Exactly solvable pieces for the SU(4) Heisenberg model on the checkerboard lattice, J = (1, 1/4)

SU(4) spins, each with four colours, sit on the infinite checkerboard lattice (a square lattice with both diagonals in every other square). Its 2D cell has two sites (A1, A2), and A2(1,0) is A2 shifted by (1,0) cells. Each cell's six bonds form two symmetry classes:
class 1, J₁ = 1: A1–A2, A1–A2(1,0), A1–A2(0,1), A1–A2(1,1) (making a connected net)
class 2, J₂ = 1/4: A1–A1(0,1), A2–A2(1,0) (making chains)
H = Σ J Pᵢⱼ counts each bond once, and Pᵢⱼ swaps two sites' colours. Bound the ground-state energy per site, e.

Decimal bounds are rounded outwards (lower ones down, upper ones up). Gaps and percentages come from the printed numbers.

Let pₖ be the mean of ⟨P⟩ over class k. The classes have 2 and 1 bonds per site, so e = 2p₁ + (1/4)p₂. An operator inequality on a small piece, averaged over its symmetry copies, constrains p₁ and p₂ in any state. Minimizing e under such constraints gives a lower bound. A piece's sites are numbered as listed. The sum C of all swaps within a set equals Σ (column − row) over the boxes of its Young diagram, which has at most four rows, and subsets' diagrams combine by the Littlewood–Richardson rule. Diagrams are given by row lengths, in the order of the C terms.

Single bonds allow −1 ≤ p₁, p₂ ≤ 1, so e ≥ −9/4, with the optimum p = (−1, −1).

Stars.
(a) On the four-arm star {A1, A2, A2(1,0), A2(0,1), A2(1,1)}, P₁₂+P₁₃+P₁₄+P₁₅ = C(1…5) − C(2…5) has minimum −3, at [2,1³] [2,1,1] (C = −5, −2), and next −2, for example at [2,2,1] [2,2] (C = −2, 0). Its four bonds of class 1 give 4p₁ ≥ −3, which the last optimum's −4 violates.
(b) On the six-arm star {A1, A2, A1(0,1), A1(0,−1), A2(1,0), A2(0,1), A2(1,1)}, P₁₂+P₁₃+P₁₄+P₁₅+P₁₆+P₁₇ = C(1…7) − C(2…7) has minimum −3, at [2³,1] [2³] (C = −6, −3), [3,2,1,1] [3,2,1] (C = −3, 0) and [4,1³] [4,1,1] (C = 0, 3), and next −2. Its bonds 1–2, 1–5, 1–6, 1–7 (class 1) and 1–3, 1–4 (class 2) give 4p₁ + 2p₂ ≥ −3, which the last optimum's −6 violates.
By (a) and (b), e = (3/8)(4p₁) + (1/8)(4p₁ + 2p₂) ≥ −9/8 − 3/8 = −3/2, now at p = (−3/4, 0).

Simplices gain nothing, as p = (−3/4, 0) still satisfies the one inequality kept for these pieces: 2p₁ + p₂ ≥ −3, from equal weights on the triangle {A1, A2, A1(0,−1)}.

Complete multipartite pieces gain nothing, as p = (−3/4, 0) still satisfies both inequalities kept for these pieces: 2p₁ + 2p₂ ≥ −4, from equal weights on the square {A1, A2, A1(0,−1), A2(1,0)} (opposite corners first); and 4p₁ ≥ −4, from equal weights on the square {A1, A1(1,0), A2(1,0), A2(1,1)} (opposite corners first).

Pieces with weighted inner bonds gain nothing, as p = (−3/4, 0) still satisfies all 31 inequalities kept for these pieces, which aren't listed here.

Trial states give upper bounds.
A group of n sites, antisymmetrized in n colours, has P = −1 inside. Between groups of n and m sites with s colours in common, ⟨P⟩ = s/(nm).
Colour {A1, A1(0,−1), A2(1,0)} with 1,2,3, {A2, A1(−1,0), A1(−1,−1)} with 1,2,4, {A1(0,1), A2(0,2), A2(1,2)} with 1,3,4 and {A2(0,1), A1(−1,1), A2(−1,1)} with 2,3,4, and repeat by (2,0) and (0,3). Then p₁ = (8 × (−1) + 16 × 2/9)/24 = −5/27 and p₂ = (4 × (−1) + 6 × 2/9 + 2 × 1/3)/12 = −1/6, so e ≤ −89/216 < −0.4120.
Colour {A1, A2, A1(0,−1), A2(1,0)} with 1,2,3,4, and repeat by (1,1) and (1,−1). Then p₁ = (4 × (−1) + 4 × 1/4)/8 = −3/8 and p₂ = (2 × (−1) + 2 × 1/4)/4 = −3/8, so e ≤ −27/32 = −0.84375.
Random colours have e = 9/16, and the second state gains 45/32 on that.

Each row keeps the pieces above it, except in the last column. Gaps run from the exact fractions above to the −27/32 of the second state, relative to that gain.
pieces added | inequalities kept for these pieces (the strongest for each left side) | e ≥ | gap | e ≥ from these and single bonds
single bonds | 4 | −2.2500 | 100% | −2.2500
stars | 6 | −1.5000 | 47% | −1.5000
simplices | 1 | −1.5000 | 47% | −2.2500
complete multipartite pieces | 2 | −1.5000 | 47% | −2.2500
pieces with weighted inner bonds | 31 | −1.5000 | 47% | −2.2500
Of the inequalities kept in all rows together, 35 aren't printed above, as no bound in the table needs them.

So −1.5000 ≤ e ≤ −0.8437. The second state leaves slack 3/2 in (a) and 3/4 in (b). Multiplied by 3/8 and 1/8, that is 86% and 14% of the gap of 21/32. With e ≤ −27/32, single bonds and the lettered inequalities force −0.750 ≤ p₁ ≤ −0.312; p₂ ≥ −0.875. Separable pairs have p₁ ≥ 0, so there are entangled bonds in class 1.

Varying J₂ alone needs no new inequality. The bound is then a broken line:
J₂ | optimal p | e ≥
0 to 1 | (−3/4, 0) | −3/2
1 to 2 | (−1/4, −1) | −1/2 − J₂